Bounds from the relative motion of a pair: 6 electrons (5 up, 1 down) in a 3D trap at coupling 5

In the 3D continuum and in oscillator units, 6 electrons (5 up, 1 down) have H = Σ (pᵢ² + rᵢ²)/2 + Σ 5/rᵢⱼ, with 15 pairs. Bound the lowest energy E.

Final and intermediate bounds are rounded outwards (lower ones down, upper ones up), with their coefficients rounded in the safe direction. Gaps come from the printed bounds.

1. Hall and Post's identity. Σ pᵢ² = ((Σ pᵢ)² + Σ (pᵢ − pⱼ)²)/6, and the same holds for positions. So H is the centre of mass, at 3/2, plus 1/3 of a sum over pairs of h = −∇² + r²/4 + 15/r. Total spin at least 2 makes at least 3·6·4/8 + 3 = 12 of the 15 pairs triplets on average, and those are odd in r. Odd levels lie higher, so that least number is the worst case.

2. The pair. If φu > 0 and Q = r(h − ε)(φu)/φ ≥ 0, then h ≥ ε at that angular momentum, by Barta's inequality. The polynomial u is the series solution of Q = 0, cut off and rounded down.
Even pairs are lowest at ℓ = 0.
ε = 7.6, φ = exp(−0.1r²): Q = −ru″ − (2 − 0.4r²)u′ + (15 − 7r + 0.21r³)u.
Then u = 1 + 7.5r gives Q ≥ 105r − 49.5r² + 0.21r³ + 1.57r⁴ ≥ r(r − 3.20)²(10.25 + 1.57r), term by term.
ε = 7.92, φ = exp(−0.175r²): Q = −ru″ − (2 − 0.7r²)u′ + (15 − 6.87r + 0.1275r³)u.
Then u = 1 + 7.5r + 17.6r² + 18.1r³ gives Q ≥ 0.03r + 0.525r² + 175.3r³ − 85.39r⁴ + 2.244r⁵ + 2.307r⁶ ≥ r³(r − 3.204)²(17.027 + 2.307r), term by term.
ε = 8.04, φ = exp(−0.21r²): Q = −ru″ − (2 − 0.84r²)u′ + (15 − 6.78r + 0.0736r³)u.
Then u = 1 + 7.5r + 17.6r² + 18.2r³ + 9.16r⁴ gives Q ≥ 0.12r + 1.05r² + 0.1136r³ + 60.42r⁴ − 30.04r⁵ + 1.339r⁶ + 0.6741r⁷ ≥ r⁴(r − 3.25)²(5.720 + 0.6741r), term by term.
Odd pairs are lowest at ℓ = 1.
ε = 7.9, φ = r·exp(−0.115r²): Q = −ru″ − (4 − 0.46r²)u′ + (15 − 6.75r + 0.1971r³)u.
Then u = 1 + 3.7r gives Q ≥ 0.2 + 48.7r − 23.3r² + 0.197r³ + 0.729r⁴ ≥ r(r − 3.176)²(4.8276 + 0.729r), term by term.
ε = 8.13, φ = r·exp(−0.18r²): Q = −ru″ − (4 − 0.72r²)u′ + (15 − 6.33r + 0.1204r³)u.
Then u = 1 + 3.75r + 4.99r² gives Q ≥ 0.02r + 53.81r² − 24.29r³ + 0.4515r⁴ + 0.6007r⁵ ≥ r²(r − 3.43)²(4.572 + 0.6007r), term by term.
ε = 8.22, φ = r·exp(−0.2r²): Q = −ru″ − (4 − 0.8r²)u′ + (15 − 6.22r + 0.09r³)u.
Then u = 1 + 3.75r + 5.00r² + 3.03r³ gives Q ≥ 0.03r + 0.135r² + 22.44r³ − 11.24r⁴ + 0.45r⁵ + 0.2727r⁶ ≥ r³(r − 3.198)²(2.1941 + 0.2727r), term by term.
The first polynomials give E ≥ 3/2 + 7.6 + 4·7.9 = 40.7, and the last E ≥ 3/2 + 8.04 + 4·8.22 = 42.42.

3. A tangent instead. 1/r is convex in r², so 1/r ≥ 3/(2d) − r²/(2d³) for any d > 0, which leaves a solvable oscillator. The sum of rᵢⱼ² is the particle number times the sum of squared distances from the centre of mass, so only the relative modes soften, to a frequency Ω. Here Ω² = 1 − 30/d³ and the constant is 112.5/d. Filling shells, the relative modes give at least (25/2)Ω. At and near the optimized d:
d = 3.35: Ω = √(1 − 30/3.35³) ≥ 0.4494 and E ≥ 3/2 + (25/2)·0.4494 + 112.5/3.35 ≥ 40.69
d = 4.2: Ω = √(1 − 30/4.2³) ≥ 0.7714 and E ≥ 3/2 + (25/2)·0.7714 + 112.5/4.2 ≥ 37.92

4. A trial state. Fill the unit oscillator's orbitals, labelled by Cartesian quanta: (0,0,0) (1,0,0) (0,1,0) (0,0,1) (1,1,0) for spin up; (0,0,0) for spin down. The pair distribution follows from the form factors ⟨a|e^(ik·r)|b⟩, quoted without e^(−x/2), where x = k²/2. Each mode contributes the Laguerre polynomial Lₙ(y) on the diagonal, and the squared modulus (m!/n!)y^(n−m)[Lₘ^(n−m)(y)]² between m < n quanta, with y half the square of that component of k. The squared form factors between different orbitals average to x/3 for (0,0,0)(1,0,0), (0,0,0)(0,1,0), (0,0,0)(0,0,1); x²/15 for (0,0,0)(1,1,0), (1,0,0)(0,1,0), (1,0,0)(0,0,1), (0,1,0)(0,0,1); x/3 − 2x²/15 + x³/35 for (1,0,0)(1,1,0), (0,1,0)(1,1,0); x³/105 for (0,0,1)(1,1,0).
Averaged over directions, the square of the diagonal form factors' sum is 36 − 20x + 11x²/3 − 26x³/105 + x⁴/105.
Exchange removes the sum of all squared moduli, 5 + 19x²/15 + 2x³/105 + x⁴/105 (spin up) and 1 (spin down).
Halving the rest, Σ⟨e^(ik·rᵢⱼ)⟩ = (15 − 10x + 1.2x² − 2x³/15)e^(−x). By Fourier transformation, xʲe^(−x) adds to ⟨rˢ⟩ the Gaussian's value times (−s/2)(1 − s/2)…(j − 1 − s/2).
In Σ⟨1/rᵢⱼ⟩ the powers of x count as 1, 1/2, 3/4, 15/8 times √(2/π), which gives (15 − 5 + 0.9 − 1/4)·√(2/π) ≤ 8.4975.
No particle can lose a quantum, so the centre of mass is in its ground state, and the relative motion has the oscillator energy 5 + 15/2 = 25/2, half of it kinetic.

5. The upper bound. Stretching only the relative coordinates by t gives ⟨H⟩ ≤ 3/2 + 25/(4t²) + 25t²/4 + 42.488/t. At t = 1.6, E ≤ 46.50.

Result: 42.42 ≤ E ≤ 46.50. Relative to the trial energy's rise above the free level, 46.50 − 14 = 32.5, the gaps are 17.8% (first polynomial), 12.6% (last polynomial) and 17.9% (tangent). The pair's numerical solution, which guided each ε, would raise 42.42 to 42.99 (uncertified).

Second case. 6 electrons (5 up, 1 down) have H = Σ (pᵢ² + rᵢ²)/2 + Σ 8/rᵢⱼ, with 15 pairs.

1. Hall and Post's identity. Σ pᵢ² = ((Σ pᵢ)² + Σ (pᵢ − pⱼ)²)/6, and the same holds for positions. So H is the centre of mass, at 3/2, plus 1/3 of a sum over pairs of h = −∇² + r²/4 + 24/r. Total spin at least 2 makes at least 3·6·4/8 + 3 = 12 of the 15 pairs triplets on average, and those are odd in r.

2. The pair.
Even pairs are lowest at ℓ = 0.
ε = 10.2, φ = exp(−0.08r²): Q = −ru″ − (2 − 0.32r²)u′ + (24 − 9.72r + 0.2244r³)u.
Then u = 1 + 12r gives Q ≥ 278.2r − 112.8r² + 0.2244r³ + 2.692r⁴ ≥ r(r − 3.710)²(20.199 + 2.692r), term by term.
ε = 10.4, φ = exp(−0.13r²): Q = −ru″ − (2 − 0.52r²)u′ + (24 − 9.62r + 0.1824r³)u.
Then u = 1 + 12r + 46r² + 82r³ gives Q ≥ 2.38r + 10.8r² + 1570r³ − 659r⁴ + 8.39r⁵ + 14.9r⁶ ≥ r³(r − 3.657)²(117.36 + 14.9r), term by term.
ε = 10.56, φ = exp(−0.17r²): Q = −ru″ − (2 − 0.68r²)u′ + (24 − 9.54r + 0.1344r³)u.
Then u = 1 + 12r + 46.4r² + 83.9r³ + 81.7r⁴ gives Q ≥ 0.06r + 0.48r² + 0.1824r³ + 1333r⁴ − 551.0r⁵ + 11.27r⁶ + 10.98r⁷ ≥ r⁴(r − 3.763)²(93.905 + 10.98r), term by term.
Odd pairs are lowest at ℓ = 1.
ε = 10.4, φ = r·exp(−0.095r²): Q = −ru″ − (4 − 0.38r²)u′ + (24 − 9.45r + 0.2139r³)u.
Then u = 1 + 6r gives Q ≥ 134r − 54.5r² + 0.213r³ + 1.28r⁴ ≥ r(r − 3.713)²(9.7182 + 1.28r), term by term.
ε = 10.6, φ = r·exp(−0.15r²): Q = −ru″ − (4 − 0.6r²)u′ + (24 − 9.1r + 0.16r³)u.
Then u = 1 + 6r + 13.4r² gives Q ≥ 0.9r + 270.6r² − 105.7r³ + 0.96r⁴ + 2.144r⁵ ≥ r²(r − 3.908)²(17.717 + 2.144r), term by term.
ε = 10.71, φ = r·exp(−0.175r²): Q = −ru″ − (4 − 0.7r²)u′ + (24 − 8.96r + 0.1275r³)u.
Then u = 1 + 6r + 13.50r² + 15.24r³ gives Q ≥ 0.04r + 0.12r² + 263.82r³ − 103.79r⁴ + 1.7212r⁵ + 1.9431r⁶ ≥ r³(r − 3.935)²(17.013 + 1.9431r), term by term.
The first polynomials give E ≥ 3/2 + 10.2 + 4·10.4 = 53.3, and the last E ≥ 3/2 + 10.56 + 4·10.71 = 54.9.

3. A tangent instead. Here Ω² = 1 − 48/d³ and the constant is 180/d. Filling shells, the relative modes give at least (25/2)Ω. At and near the optimized d:
d = 3.8: Ω = √(1 − 48/3.8³) ≥ 0.3538 and E ≥ 3/2 + (25/2)·0.3538 + 180/3.8 ≥ 53.29
d = 4.7: Ω = √(1 − 48/4.7³) ≥ 0.7332 and E ≥ 3/2 + (25/2)·0.7332 + 180/4.7 ≥ 48.96

4. A trial state. As in the last case.

5. The upper bound. Stretching only the relative coordinates by t gives ⟨H⟩ ≤ 3/2 + 25/(4t²) + 25t²/4 + 67.98/t. At t = 1.8, E ≤ 61.45.

Result: 54.9 ≤ E ≤ 61.45. Relative to the trial energy's rise above the free level, 61.45 − 14 = 47.45, the gaps are 17.2% (first polynomial), 13.8% (last polynomial) and 17.2% (tangent). The pair's numerical solution would raise 54.9 to 56.06 (uncertified).